Quantum Max Cut on a graph with 14 vertices and 25 edges, with weights

On 14 qubits, hᵢⱼ = (1 − SWAPᵢⱼ)/2 projects on a singlet. Bound the top eigenvalue λ of Σ w hᵢⱼ over the 25 edges:
w = 2 on 4–5, 6–7, 6–12, 8–9, 9–10, 11–14, 13–14
w = 1 on 1–2, 1–3, 1–4, 2–3, 2–4, 3–4, 5–6, 5–9, 5–14, 7–8, 7–10, 7–13, 8–11, 8–12, 10–11, 10–13, 11–12, 12–13

Bounds are rounded outwards (lower ones down, upper ones up). Percentages come from the printed bounds, and the share of λ that the matching achieves is rounded down.

Any state's score bounds λ from below. A maximum cut, {1,3,5,7,8,10,12,14} | {2,4,6,9,11,13}, misses 1–3, 2–4, 5–14, 7–8, 7–10, 8–12, and scores 26/2 as a product state. Singlets on the matching 1–2, 4–5, 6–12, 7–13, 9–10, 11–14 leave 1/4 on the other edges, and score 10 + 22/4 = 15.5.

From above, a star of d edges has Σh ≤ (d+1)/2, so the positive parts of 2⟨h⟩ − 1 form a fractional matching. Its dual, yᵢ + yⱼ ≥ w with y = 2 on {4}, 3/2 on {6,9,14} and 1/2 on {1,2,3,7,8,10,11,12,13} (0 elsewhere), gives λ ≤ (32 + 11)/2 = 21.5.

Squares of Hermitian operators are nonnegative, and expand by h² = h and {hᵢⱼ, hᵢₖ} = (hᵢⱼ + hᵢₖ − hⱼₖ)/2. Images are under the 36 symmetries generated by (2 3), (1 2), (6 9)(7 8)(10 12)(11 13) and (6 14)(7 11)(8 10)(12 13).
  (3 − (h₁,₄ + h₂,₄ + h₃,₄) − 2h₄,₅)² = 9 − 3(h₁,₄ + h₂,₄ + h₃,₄) − 5h₄,₅ − 0.5(h₁,₂ + h₁,₃ + h₂,₃) − (h₁,₅ + h₂,₅ + h₃,₅), weight 88
  (4 − 3h₄,₅ − (h₅,₆ + h₅,₉ + h₅,₁₄))² = 16 − 10.5h₄,₅ − 4.5(h₅,₆ + h₅,₉ + h₅,₁₄) − 1.5(h₄,₆ + h₄,₉ + h₄,₁₄) − 0.5(h₆,₉ + h₆,₁₄ + h₉,₁₄), weight 8
  (7 − 2h₅,₆ − 4(h₆,₇ + h₆,₁₂))² = 49 − 16h₅,₆ − 28(h₆,₇ + h₆,₁₂) − 4(h₅,₇ + h₅,₁₂) − 8h₇,₁₂, weight 14, 3 images
  (6 − 3(h₆,₇ + h₇,₈) − 2(h₇,₁₀ + h₇,₁₃))² = 36 − 16.5(h₆,₇ + h₇,₈) − 12(h₇,₁₀ + h₇,₁₃) − 4.5h₆,₈ − 3(h₆,₁₀ + h₆,₁₃ + h₈,₁₀ + h₈,₁₃) − 2h₁₀,₁₃, weight 8, 6 images
  (3 − 2(h₁,₂ + h₁,₃ + h₂,₃))² = 9 − 6(h₁,₂ + h₁,₃ + h₂,₃), weight 36
  (3 − 2(h₇,₁₀ + h₇,₁₃ + h₁₀,₁₃))² = 9 − 6(h₇,₁₀ + h₇,₁₃ + h₁₀,₁₃), weight 9, 2 images
The weighted sum is ≥ 0, with constant 88×9 + 8×16 + 3×14×49 + 6×8×36 + 36×9 + 2×9×9 = 5192. Dropping non-edges, each coefficient of −h should reach 262w:
  1–2, 1–3, 2–3: 88×0.5 + 36×6 = 260, short by 2 each
  1–4, 2–4, 3–4: 88×3 = 264
  4–5: 88×5 + 8×10.5 = 524
  5–6, 5–9, 5–14: 8×4.5 + 14×16 = 260, short by 2 each
  6–7, 6–12, 8–9, 9–10, 11–14, 13–14: 14×28 + 8×16.5 = 524
  7–8, 10–11, 12–13: 2×8×16.5 = 264
  7–10, 7–13, 8–11, 8–12, 10–13, 11–12: 2×8×12 + 8×2 + 9×6 = 262
Since h ≤ 1, λ ≤ (5192 + 12)/262 < 19.8626.

Diagonalization certifies 17.8431 ≤ λ ≤ 17.8432. Measured from the lower end, the stars are 20% off and these squares 11%. At level k of a hierarchy, a semidefinite program finds the best sum of squares of degree-k polynomials in Paulis or swaps:
  Pauli level 1 (18 moments): λ ≤ 24.2948, 36% off
  swap level 1 (318 moments, 0.1 s): λ ≤ 18.5427, 3.9% off
  Pauli level 2 (318 moments, 0.3 s): λ ≤ 18.2451, 2.3% off

Uncertified ⟨h⟩ at swap level 1 (in brackets, one of several top eigenstates, symmetrized), for one edge of each symmetry class: 0.50 (0.50) on 1–2, 0.37 (0.35) on 1–4, 0.85 (0.89) on 4–5, 0.41 (0.33) on 5–6, 0.71 (0.70) on 6–7, 0.62 (0.53) on 7–8, 0.43 (0.41) on 7–10. The relaxation puts 12.305 on the 36 pairs within {6…14}, where a total spin ≥ 1/2 allows (9 − 1)(9 + 3)/8 = 12. That constraint alone gives 18.2972, closing 35% of the gap.

Total spin 7 scores 0. For each lower total spin S, the top eigenvalue, and its bound from swap level 1 with ⟨hS²⟩ = S(S+1)⟨h⟩ imposed:
  S = 6, irrep [13,1], dimension 14 − 1 = 13: x/2 ≈ 4.410, where x³ − 17x² + 87x − 131 = 0; bound 4.640
  S = 5, irrep [12,2], dimension 91 − 14 = 77: 8.406; bound 9.039
  S = 4, irrep [11,3], dimension 364 − 91 = 273: 11.897; bound 12.716
  S = 3, irrep [10,4], dimension 1001 − 364 = 637: 15.047; bound 15.386
  S = 2, irrep [9,5], dimension 2002 − 1001 = 1001: 16.667; bound 17.144
  S = 1, irrep [8,6], dimension 3003 − 2002 = 1001: 17.805; bound 18.255
  S = 0, irrep [7,7], dimension 3432 − 3003 = 429: 17.843; bound 18.347
Only S = 0 and 1 have bounds reaching λ.

By the printed squares alone, the matching achieves 15.5/19.8626 ≥ 78.0% of λ.